A dilute two-dimensional Bose gas with two repulsive steps

Spinless bosons fill the plane, with ħ = mass = 1 and a pair potential v(r) that is 100 up to r = 0.3, 36 up to r = 1 and 0 beyond. We bound the ground-state energy per particle, e, in the thermodynamic limit, at the densities n = 0.001, n = 5×10⁻⁷, n = 10⁻²² and n = 10⁻⁵¹.

Bounds on e are rounded outwards (lower ones down, upper ones up), and the gaps between them come from the printed numbers. Each k² is rounded down.

Solve ∇²f = vf outwards, with I₀(κr) and K₀(κr), κ = √v: κ = 10 gives f′/f = 8.100 at r = 0.3 and κ = 6 gives f′/f = 5.475 at r = 1. Matching ln(r/a) gives the scattering length a = exp(−1/5.475) = 0.8331. Energies marked * are in units of the dilute limit, 2πn/|ln na²|.

Dyson's lemma. If −∇²f + vf = k²f has f > 0 and f′ ≥ 0 up to R, then integrating along rays in the other particles' Voronoi cells gives H ≥ k²X/2, where X counts the particles with a neighbour within R. The others form a packing, so their share is at most 2/(√3 nR²) (Thue), and e ≥ k²(1 − share)/2.

From above, take such an f with f′(b) just above 0, scaled to 1 from b on. Its product over pairs has e = (n/2)∫g(v − ½∇²ln f) (Jackson–Feenberg). The bracket is nonnegative, and as f ≤ 1 the pair distribution obeys g ≤ f²/(1 − h)², with h = n∫(1 − f²). So e ≤ e₂/(1 − h)², where e₂ = (n/2)∫(f′² + vf²).

Quantity | n = 0.001 | n = 5×10⁻⁷ | n = 10⁻²² | n = 10⁻⁵¹
na² | 0.000694 | 3.47×10⁻⁷ | 6.94×10⁻²³ | 6.94×10⁻⁵²
R | 46 | 2100 | 1.5×10¹¹ | 4.7×10²⁵
k² | 0.000285 | 6.38×10⁻⁸ | 3.53×10⁻²⁴ | 1.54×10⁻⁵³
packed share | 0.5457 | 0.5237 | 0.513 | 0.523
e* ≥ | 0.0749 | 0.0719 | 0.0697 | 0.0688
b | 15 | 600 | 4×10¹⁰ | 1.5×10²⁵
h | 0.127233 | 0.04435 | 0.01032 | 0.00614
e₂* | 1.349549 | 1.17059 | 1.04764 | 1.0171
e* ≤ | 1.7718 | 1.2818 | 1.0697 | 1.0298

Cells (Lieb–Yngvason). In Neumann cells of side ℓ, keep a share η of the kinetic energy, with gap Δ = ηπ²/(2ℓ²), and turn the rest into UX, with U = (1 − η)k²/2. In the constant state |0⟩ of p particles, let q be the chance that a pair is within R, and q₀ ≤ 1 its value without walls. Then ⟨X⟩ ≥ x = p(q/q₀)(1 − (1 − q₀)^(p−1)), and counting pairs gives ⟨X²⟩/⟨X⟩ ≤ w = min(p, p(p − 1)q[2 + (p − 2)(4q₀ + (p − 3)q)]/x). Since X ≥ X|0⟩⟨0|X/⟨X⟩, the cell's energy Eₚ is at least the smaller root of E² − (Δ + Uw)E + ΔUx, and E₁ = 0. If Eₚ ≥ μp − c up to a p at which Eₚ ≥ μp, superadditivity extends that to all p, and e ≥ μ − c/(nℓ²). The tables show a few p, and their x, w and Eₚ* use unrounded inputs.

n = 0.001: ℓ = 44, R = 16, k² = 0.00343 and η = 0.65 give Δ* = 1.92, U* = 0.695 and q = 0.2959. Take μ* = 0.1933.
p | 2 | 3 | 4
x | 0.5919 | 1.407 | 2.280
w | 2.000 | 3.000 | 4.000
Eₚ* | 0.2587 | 0.5417 | 0.7747
Eₚ* − μ*p | −0.1279 | −0.0382 | 0.0015
The worst of all p ≤ 4 is p = 1, so e* ≥ 0.1933 − 0.1933/1.936, which certifies 0.0934.

n = 5×10⁻⁷: ℓ = 2100, R = 640, k² = 8.24×10⁻⁷ and η = 0.61 give Δ* = 3.23, U* = 0.761 and q = 0.2206. Take μ* = 0.2400.
p | 2 | 4 | 6
x | 0.4412 | 1.950 | 3.728
w | 2.000 | 4.000 | 6.000
Eₚ* | 0.2404 | 0.8904 | 1.443
Eₚ* − μ*p | −0.2396 | −0.0696 | 0.003
The worst of all p ≤ 6 is p = 1, so e* ≥ 0.2400 − 0.24/2.205, which certifies 0.131.

n = 10⁻²²: ℓ = 1.5×10¹¹, R = 4.9×10¹⁰, k² = 3.46×10⁻²³ and η = 0.31 give Δ* = 5.52, U* = 0.969 and q = 0.2480. Take μ* = 0.3800.
p | 2 | 4 | 6
x | 0.4960 | 2.090 | 3.862
w | 2.000 | 4.000 | 6.000
Eₚ* | 0.3746 | 1.398 | 2.283
Eₚ* − μ*p | −0.3854 | −0.122 | 0.003
The worst of all p ≤ 6 is p = 2, so e* ≥ 0.3800 − 0.3854/2.25, which certifies 0.208.

n = 10⁻⁵¹: ℓ = 5.2×10²⁵, R = 1.3×10²⁵, k² = 2.06×10⁻⁵² and η = 0.33 give Δ* = 11.3, U* = 1.29 and q = 0.1566. Take μ* = 0.5287.
p | 2 | 3 | 6 | 9
x | 0.3133 | 0.8475 | 3.182 | 5.930
w | 2.000 | 3.000 | 6.000 | 9.000
Eₚ* | 0.3380 | 0.8654 | 2.873 | 4.769
Eₚ* − μ*p | −0.7194 | −0.7207 | −0.2992 | 0.0107
The worst of all p ≤ 9 is p = 3, so e* ≥ 0.5287 − 0.7207/2.704, which certifies 0.262.

Result | n = 0.001 | n = 5×10⁻⁷ | n = 10⁻²² | n = 10⁻⁵¹
e* ≥, cells reoptimized for Temple's Ux(Δ − Uw)/(Δ − Ux) | 0.0772 | 0.0873 | 0.186 | 0.237
best gap/upper bound | 95% | 90% | 81% | 75%